Confining the equilibrium size of ¹Σ⁺ in two electrons on charges 3/2, 3/4 and 3/4 (line)

Two electrons move in the continuum around fixed point charges: X(1), X(2) and X(3) lie on a line in that order, with spacing R. In atomic units Ĥ = h₁ + h₂ + 1/r₁₂ + C/R, with h = −∇²/2 − (3/2)/r_X(1) − (3/4)/r_X(2) − (3/4)/r_X(3). Here C/R is the centres' exact repulsion, so C is (9/16)/1 + (9/8)/1 + (9/8)/2 = 2.25. The point group is C∞v, of whose rotations about the z axis only multiples of 45° are used to sort the states. E(R) is the lowest level in ¹Σ⁺ (totally symmetric). Where is its minimum, with the shape held fixed?

Bounds are rounded outwards (lower ones down, upper ones up), and each chord's constant term comes from its rounded slope. Gaps and the percentage come from the printed numbers, and the gaps are rounded up.

At each size, h is replaced by certified lower bounds on its levels, and 1/r₁₂ by the smaller (Q r₁₂ Q)⁻¹ on a set Q of orbital pairs. That is Bazley's lower bound on E, and it also gives a ρ below the next level. A normalized ψ of K correlated Gaussians gives the upper bound λ, with residual r = (Ĥ − λ)ψ. For a shift c that makes Ĥ + c positive, (Ĥ − E)(Ĥ − ρ)/(Ĥ + c) ≥ 0. This weighted form of Temple's inequality puts E within the gap μ(ρ + c)/(ρ − λ) of λ, for a certified μ ≥ ⟨r|(Ĥ + c)⁻¹|r⟩, rounded up far enough to cover the rounding of λ. An uncertified scan with a small basis locates the well and guides the choice of sizes. At R = 1.6, where ρ = −1.193 and c = 5.994:

K | λ | weighted gap
8 | −1.586 | 0.0321·4.801/0.393 ≤ 0.393
16 | −1.600 | 0.00961·4.801/0.407 ≤ 0.114
32 | −1.6037 | 0.00169·4.801/0.4107 ≤ 0.0198
64 | −1.60437 | 0.000191·4.801/0.41137 ≤ 0.00223
128 | −1.604441 | 1.60×10⁻⁵·4.801/0.411441 ≤ 0.000187
256 | −1.6044472 | 1.51×10⁻⁶·4.801/0.4114472 ≤ 0.0000177

The well's lowest upper bound is U = −1.6044472, at R = 1.6. Other sizes, each with its own c, can do with fewer Gaussians where they lie well above that:

R | Bazley | ρ | K | λ | weighted gap | best lower bound L | seconds
0.75 | −1.2946 | −0.244 | 32 | −1.25385 | 0.00141·5.756/1.00985 ≤ 0.00804 | −1.26189 | 5.1
1.2 | −1.6078 | −0.956 | 64 | −1.57086 | 0.000173·4.969/0.61486 ≤ 0.00140 | −1.57226 | 6.6
1.42 | −1.6343 | −1.109 | 128 | −1.599606 | 1.61×10⁻⁵·4.907/0.490606 ≤ 0.000162 | −1.599768 | 12
1.52 | −1.6375 | −1.157 | 256 | −1.6036470 | 1.54×10⁻⁶·4.763/0.4466470 ≤ 0.0000165 | −1.6036635 | 32
1.563 | −1.6384 | −1.177 | 256 | −1.6043005 | 1.50×10⁻⁶·4.784/0.4273005 ≤ 0.0000168 | −1.6043173 | 37
1.58 | −1.6386 | −1.184 | 256 | −1.6044121 | 1.58×10⁻⁶·4.792/0.4204121 ≤ 0.0000181 | −1.6044302 | 36
1.6 | −1.6404 | −1.193 | 256 | −1.6044472 | 1.51×10⁻⁶·4.801/0.4114472 ≤ 0.0000177 | −1.6044649 | 33
1.613 | −1.6375 | −1.197 | 256 | −1.6044176 | 1.53×10⁻⁶·4.809/0.4074176 ≤ 0.0000181 | −1.6044357 | 31
1.627 | −1.6366 | −1.202 | 256 | −1.6043419 | 1.83×10⁻⁶·4.816/0.4023419 ≤ 0.0000220 | −1.6043639 | 31
1.66 | −1.6373 | −1.214 | 256 | −1.6039981 | 1.42×10⁻⁶·4.831/0.3899981 ≤ 0.0000176 | −1.6040157 | 34
1.74 | −1.6343 | −1.240 | 128 | −1.602332 | 1.57×10⁻⁵·4.667/0.362332 ≤ 0.000203 | −1.602535 | 13
1.91 | −1.6277 | −1.286 | 128 | −1.596079 | 1.58×10⁻⁵·4.736/0.310079 ≤ 0.000242 | −1.596321 | 13
2.3 | −1.6023 | −1.349 | 128 | −1.575761 | 1.62×10⁻⁵·4.873/0.226761 ≤ 0.000349 | −1.576110 | 12
3.2 | −1.5589 | −1.416 | 64 | −1.53055 | 0.000159·4.881/0.11455 ≤ 0.00678 | −1.53733 | 7.5
5 | −1.5185 | −1.435 | 64 | −1.4811 | 0.000108·5.115/0.0461 ≤ 0.0120 | −1.4931 | 9.1
8.5 | −1.5149 | −1.426 | 32 | −1.4659 | 0.000107·5.31/0.0399 ≤ 0.0143 | −1.4802 | 7.2

Scaling lengths by R turns R²Ĥ into a kinetic energy plus R times a fixed potential, so R²E is concave and lies above its chords. Between sizes a and b, R²(E − U) is therefore at least its own chord less |U|(R − a)(b − R). Give each size with L > U the reach w = R√((L − U)/|U|), rounded down. By Cauchy–Schwarz, E stays above U between two sizes whose reaches add up to more than the step between them:

R | L − U | w | w + next w, against the step
0.75 | 0.3425572 | 0.346 | 0.515 > 0.45
1.2 | 0.0321872 | 0.169 | 0.2456 > 0.22
1.42 | 0.0046792 | 0.0766 | 0.1101 > 0.1
1.52 | 0.0007837 | 0.0335 | 0.0475 > 0.043
1.563 | 0.0001299 | 0.014 | 0.01914 > 0.017
1.58 | 0.0000170 | 0.00514 | —
1.6 | −0.0000177 | no reach | —
1.613 | 0.0000115 | 0.00431 | 0.01601 > 0.014
1.627 | 0.0000833 | 0.0117 | 0.0389 > 0.033
1.66 | 0.0004315 | 0.0272 | 0.0872 > 0.08
1.74 | 0.0019122 | 0.06 | 0.195 > 0.17
1.91 | 0.0081262 | 0.135 | 0.44 > 0.39
2.3 | 0.0283372 | 0.305 | 0.959 > 0.9
3.2 | 0.0671172 | 0.654 | 1.964 > 1.8
5 | 0.1113472 | 1.31 | 3.67 > 3.5
8.5 | 0.1242472 | 2.36 | —

For small R, uniting the centres and dropping the electrons' repulsion (1s², charge 3) gives E ≥ −9 + 2.25/R, which is at least 2.25 up to R = 0.2. Its reach there is 0.309, and 0.655 > 0.55 joins it to R = 0.75. Over R ≤ 8.5, then, E is lowest between R = 1.58 and 1.613 (±1.0%), which proves a local minimum. The chords there, rounded down to R²E ≥ 4.0630173 − 5.1065297R and 4.1314527 − 5.1493018R, keep E above −1.604513 and −1.604479, so that minimum is in [−1.604513, −1.6044472]. Reaching R = 8.5 from there costs at least 0.1242472. Bazley's bounds alone first exceed U at R = 0.75 and 2.3, going outwards.